Is the CCSD density matrix that of any state? Cis-diazene (HNNH) with N1–N2 at 1.8 Å, (12e, 10o)

The model geometry is planar C2v, with these bond lengths in Å: N1–N2 1.23; N1–H1, N2–H2 1.04. Angle: H1–N1–N2 113°. Dihedral: H1–N1–N2–H2 0°. From there N1–N2 is set to 1.8 Å, the pieces moving rigidly. H is the Coulomb Hamiltonian of 12 electrons in the 10 natural orbitals of a ¹A₁ CASSCF/cc-pVDZ solution, with 2 inner orbitals (1 a₁, 1 b₂) kept full. This finite model is defined by its integrals in double precision, and its lower bounds say nothing about the continuum.

Orbitals (C2v labels; main atomic weights):
1 (a₁): mainly s; N 2s 84%, N 2p 13%
2 (b₂): mainly s; N 2s 82%, N 2p 16%
3 (a₁): mixed; N 2p 60%, H 1s 35%
4 (b₂): mixed; N 2p 58%, H 1s 38%
5 (a₁): σ(N1–N2); N 2p 97%
6 (b₁): π(N1–N2); N 2p 99%
7 (a₂): π*(N1–N2); N 2p 100%
8 (b₂): σ*(N1–N2); N 2p 91%, N 2s 9%
9 (b₂): σ*(N–H); H 1s 56%, N 2p 34%
10 (a₁): σ*(N–H); H 1s 57%, N 2p 27%

The determinant Φ with occupations |2222220000⟩ lies at −109.7659 hartree. E is H's lowest singlet eigenvalue, in millihartree (mEh) from there, and −E will be called the correlation energy. Which positivity conditions do the CCSD moments break, and does that take the CCSD energy below E?

Energy bounds are rounded outwards (lower ones down, upper ones up), and the Hartree–Fock, MP2, CCSD and CCSD(T) energies towards E. The bounds' gaps, and the percentages that follow, come from the printed numbers.

⟨H⟩ is linear in the one- and two-electron density matrices (the moments), so its minimum under conditions that every state obeys is a lower bound, here certified in interval arithmetic. The minimizing moments are called the optimum. With annihilators a, occupations n = a†a and their total N, ⟨B†B⟩ ≥ 0 for any linear combination B of monomials aa (D), a†a† (Q) or a†a (G). For aaa (T1) or a†aa (T2), the three-electron terms cancel in ⟨B†B + BB†⟩ ≥ 0. The moments are spin-invariant, and obey the sum rules ⟨X(N − 12)⟩ = ⟨XS_z⟩ = 0 for X = 1 or a†a.

Full CI (3,620 ¹A₁ functions) gives a state Ψ with the leading weights |2222220000⟩ 0.740, |2222202000⟩ 0.140, |2222111100⟩ 0.038, |2222020200⟩ 0.027, |2222002200⟩ 0.016, |2211220011⟩ 0.0080. Ψ proves E ≤ −259.01 and is numerically exact, so a lower bound's gap to that is its own slack. MP2, CCSD (iterated from the CISD amplitudes) and CCSD(T) are floating-point values for the same H, on the restricted Hartree–Fock solution that Φ relaxes to. Its HOMO–LUMO gap is 0.39 hartree. In mEh from Φ, it lies at −1.00, MP2 at −250.85, CCSD at −250.88 and CCSD(T) at −252.88.

The CCSD moments are symmetrized matrix elements between its left (Λ) and right states. They obey the sum rules and give its energy, but since the two states differ, squares need not be positive. Like the optima, they are uncertified. In this selection, n with no arrow counts both spins, and S is an orbital's spin.
rounded mean of | Ψ | CCSD | DQG+T1+T2 | DQG
n₁ | 1.996 | 1.997 | 1.996 | 1.987
n₂ | 1.991 | 1.993 | 1.990 | 1.974
n₃ | 1.974 | 1.974 | 1.973 | 1.967
n₄ | 1.972 | 1.972 | 1.971 | 1.957
n₅ | 1.866 | 1.878 | 1.859 | 1.858
n₆ | 1.632 | 1.615 | 1.640 | 1.664
n₇ | 0.373 | 0.388 | 0.366 | 0.375
n₈ | 0.140 | 0.126 | 0.147 | 0.151
n₉ | 0.029 | 0.028 | 0.029 | 0.034
n₁₀ | 0.028 | 0.028 | 0.029 | 0.033
a†₇↑a†₇↓a₆↓a₆↑ | −0.354 | −0.368 | −0.349 | −0.336
a†₈↑a†₈↓a₅↓a₅↑ | −0.195 | −0.192 | −0.198 | −0.199
a†₉↑a†₉↓a₄↓a₄↑ | −0.056 | −0.056 | −0.056 | −0.065
S₅·S₆ | −0.026 | −0.032 | −0.028 | −0.031
S₇·S₈ | −0.026 | −0.032 | −0.028 | −0.029

An eigenvalue is the least value of a condition's mean square over B with coefficients of norm 1. For the CCSD moments:
condition | eigenvalue | its operator B
D | −0.0034 | 0.69 a₈↓a₈↑ − 0.65 a₇↓a₇↑ − 0.29 a₆↓a₆↑ + 0.14 a₅↓a₅↑ + …
Q | −0.0038 | 0.71 a†₆↑a†₆↓ − 0.61 a†₅↑a†₅↓ + 0.32 a†₇↑a†₇↓ − 0.12 a†₈↑a†₈↓ + …
G | −0.0080 | 0.52 a†₅↑a₈↑ + 0.52 a†₅↓a₈↓ − 0.43 a†₆↑a₇↑ − 0.43 a†₆↓a₇↓ − 0.15 a†₇↑a₆↑ + …
T1 | −0.0033 | 0.70 a₇↓a₇↑a₂↑ − 0.60 a₈↓a₈↑a₂↑ + 0.32 a₆↓a₆↑a₂↑ − 0.12 a₅↓a₅↑a₂↑ + …
T2 | −0.011 | 0.50 a†₆↓a₇↓a₇↑ − 0.45 n₇↓a₆↑ − 0.41 n₇↑a₆↑ + 0.37 n₆↓a₆↑ − 0.21 a†₈↓a₇↓a₅↑ + …

CCSD violates D, for example on orbitals 6 [π(N1–N2)] and 7 [π*(N1–N2)]. Take B₁ = a₆↓a₆↑ and B₂ = a₇↓a₇↑.
rounded mean of | Ψ | CCSD
B₁†B₁ = n₆↑n₆↓ | 0.7938 | 0.7850
B₂†B₂ = n₇↑n₇↓ | 0.1642 | 0.1713
B₁†B₂ = a†₆↑a†₆↓a₇↓a₇↑ | −0.3538 | −0.3684
In the last column the cross term's size exceeds the Cauchy–Schwarz limit √(0.7850×0.1713) = 0.3667. For B = 4B₁ + 9B₂, ⟨B†B⟩ = 16×0.7850 + 81×0.1713 − 72×0.3684 = −0.0895, against 0.5274 in Ψ.

CCSD violates Q, for example on orbitals 6 [π(N1–N2)] and 7 [π*(N1–N2)]. Take B₁ = a†₇↑a†₇↓ and B₂ = a†₆↑a†₆↓.
rounded mean of | Ψ | CCSD
B₁†B₁ = (1−n₇↑)(1−n₇↓) = 1 − n₇↑ − n₇↓ + n₇↑n₇↓ | 0.7916 | 0.7836
B₂†B₂ = (1−n₆↑)(1−n₆↓) = 1 − n₆↑ − n₆↓ + n₆↑n₆↓ | 0.1619 | 0.1700
B₁†B₂ = a₇↓a₇↑a†₆↑a†₆↓ = a†₆↑a†₆↓a₇↓a₇↑ | −0.3538 | −0.3684
In the last column the cross term's size exceeds the Cauchy–Schwarz limit √(0.7836×0.1700) = 0.3650. For B = B₁ + 2B₂, ⟨B†B⟩ = 0.7836 + 4×0.1700 − 4×0.3684 = −0.0100, against 0.0240 in Ψ.

CCSD violates G, for example on orbitals 5 [σ(N1–N2)], 6 [π(N1–N2)], 7 [π*(N1–N2)] and 8 [σ*(N1–N2)]. Take B₁ = a†₈↓a₆↓ and B₂ = a†₅↑a₇↑.
rounded mean of | Ψ | CCSD
B₁†B₁ = n₆↓(1−n₈↓) = n₆↓ − n₆↓n₈↓ | 0.7719 | 0.7547
B₂†B₂ = (1−n₅↑)n₇↑ = n₇↑ − n₅↑n₇↑ | 0.0253 | 0.0099
B₁†B₂ = a†₆↓a₈↓a†₅↑a₇↑ = a†₅↑a†₆↓a₈↓a₇↑ | −0.0812 | −0.0968
In the last column the cross term's size exceeds the Cauchy–Schwarz limit √(0.7547×0.0099) = 0.0864. For B = B₁ + 7B₂, ⟨B†B⟩ = 0.7547 + 49×0.0099 − 14×0.0968 = −0.1154, against 0.8748 in Ψ.

CCSD violates T1, for example on orbitals 2 [mainly s], 6 [π(N1–N2)] and 7 [π*(N1–N2)]. Take B₁ = a₆↓a₆↑a₂↑ and B₂ = a₇↓a₇↑a₂↑ (braces are anticommutators).
rounded mean of | Ψ | CCSD
{B₁†, B₁} = n₂↑n₆↑n₆↓ + (1−n₂↑)(1−n₆↑)(1−n₆↓) = 1 − n₂↑ − n₆↑ − n₆↓ + n₂↑n₆↑ + n₂↑n₆↓ + n₆↑n₆↓ | 0.7906 | 0.7819
{B₂†, B₂} = n₂↑n₇↑n₇↓ + (1−n₂↑)(1−n₇↑)(1−n₇↓) | 0.1638 | 0.1721
{B₁†, B₂} = [n₂↑ + (1−n₂↑)]a†₆↑a†₆↓a₇↓a₇↑ = a†₆↑a†₆↓a₇↓a₇↑ | −0.3538 | −0.3684
In the last column the cross term's size exceeds the Cauchy–Schwarz limit √(0.7819×0.1721) = 0.3668. For B = 4B₁ + 9B₂, ⟨B†B + BB†⟩ = 16×0.7819 + 81×0.1721 − 72×0.3684 = −0.0743, against 0.4438 in Ψ.

CCSD violates T2, for example on orbitals 1 [mainly s], 6 [π(N1–N2)] and 7 [π*(N1–N2)]. Take B₁ = a†₁↓a₇↓a₇↑ and B₂ = a†₁↓a₆↓a₆↑.
rounded mean of | Ψ | CCSD
{B₁†, B₁} = (1−n₁↓)n₇↑n₇↓ + n₁↓(1−n₇↑)(1−n₇↓) = n₁↓ − n₁↓n₇↑ − n₁↓n₇↓ + n₇↑n₇↓ | 0.7912 | 0.7828
{B₂†, B₂} = (1−n₁↓)n₆↑n₆↓ + n₁↓(1−n₆↑)(1−n₆↓) | 0.1630 | 0.1710
{B₁†, B₂} = [(1−n₁↓) + n₁↓]a†₇↑a†₇↓a₆↓a₆↑ = a†₇↑a†₇↓a₆↓a₆↑ | −0.3538 | −0.3684
In the last column the cross term's size exceeds the Cauchy–Schwarz limit √(0.7828×0.1710) = 0.3659. For B = B₁ + 2B₂, ⟨B†B + BB†⟩ = 0.7828 + 4×0.1710 − 4×0.3684 = −0.0068, against 0.0280 in Ψ.

The lower bounds L are:
conditions | L | gap over −E | seconds
DQ | −2736.21 | 956% | 0.3
DQG | −288.97 | 12% | 0.4
DQG+T1 | −276.58 | 6.8% | 1.1
DQG+T1+T2 | −261.58 | 0.99% | 9.1
Each comes with an identity ⟨H⟩ − L = a sum of squares, which holds for any moments that obey the sum rules. Split by condition, the certificates found give, in mEh:
certificate | moments | D | Q | G | T1 | T2 | rounding | ⟨H⟩ − L
DQ | Ψ | 75.31 | 2401.87 | – | – | – | 0.02 | 2477.20
DQ | CCSD | 74.91 | 2410.42 | – | – | – | 0.00 | 2485.33
DQG | Ψ | 1.10 | 8.43 | 20.41 | – | – | 0.02 | 29.96
DQG | CCSD | 0.86 | 7.70 | 29.53 | – | – | 0.00 | 38.09
DQG+T1 | Ψ | 0.00 | 3.80 | 7.06 | 6.69 | – | 0.02 | 17.57
DQG+T1 | CCSD | 0.00 | 2.78 | 16.77 | 6.15 | – | 0.00 | 25.70
DQG+T1+T2 | Ψ | 0.00 | 0.08 | 0.39 | 0.00 | 2.08 | 0.02 | 2.57
DQG+T1+T2 | CCSD | 0.00 | 0.07 | 3.02 | 0.00 | 7.61 | 0.00 | 10.70

CCSD is at least 8.13 mEh above E (about 3.1% of −E), although no state has its moments. CCSD(T) is at least 6.13 mEh above E (about 2.4% of −E). MP2 is at least 8.16 mEh above E (about 3.2% of −E).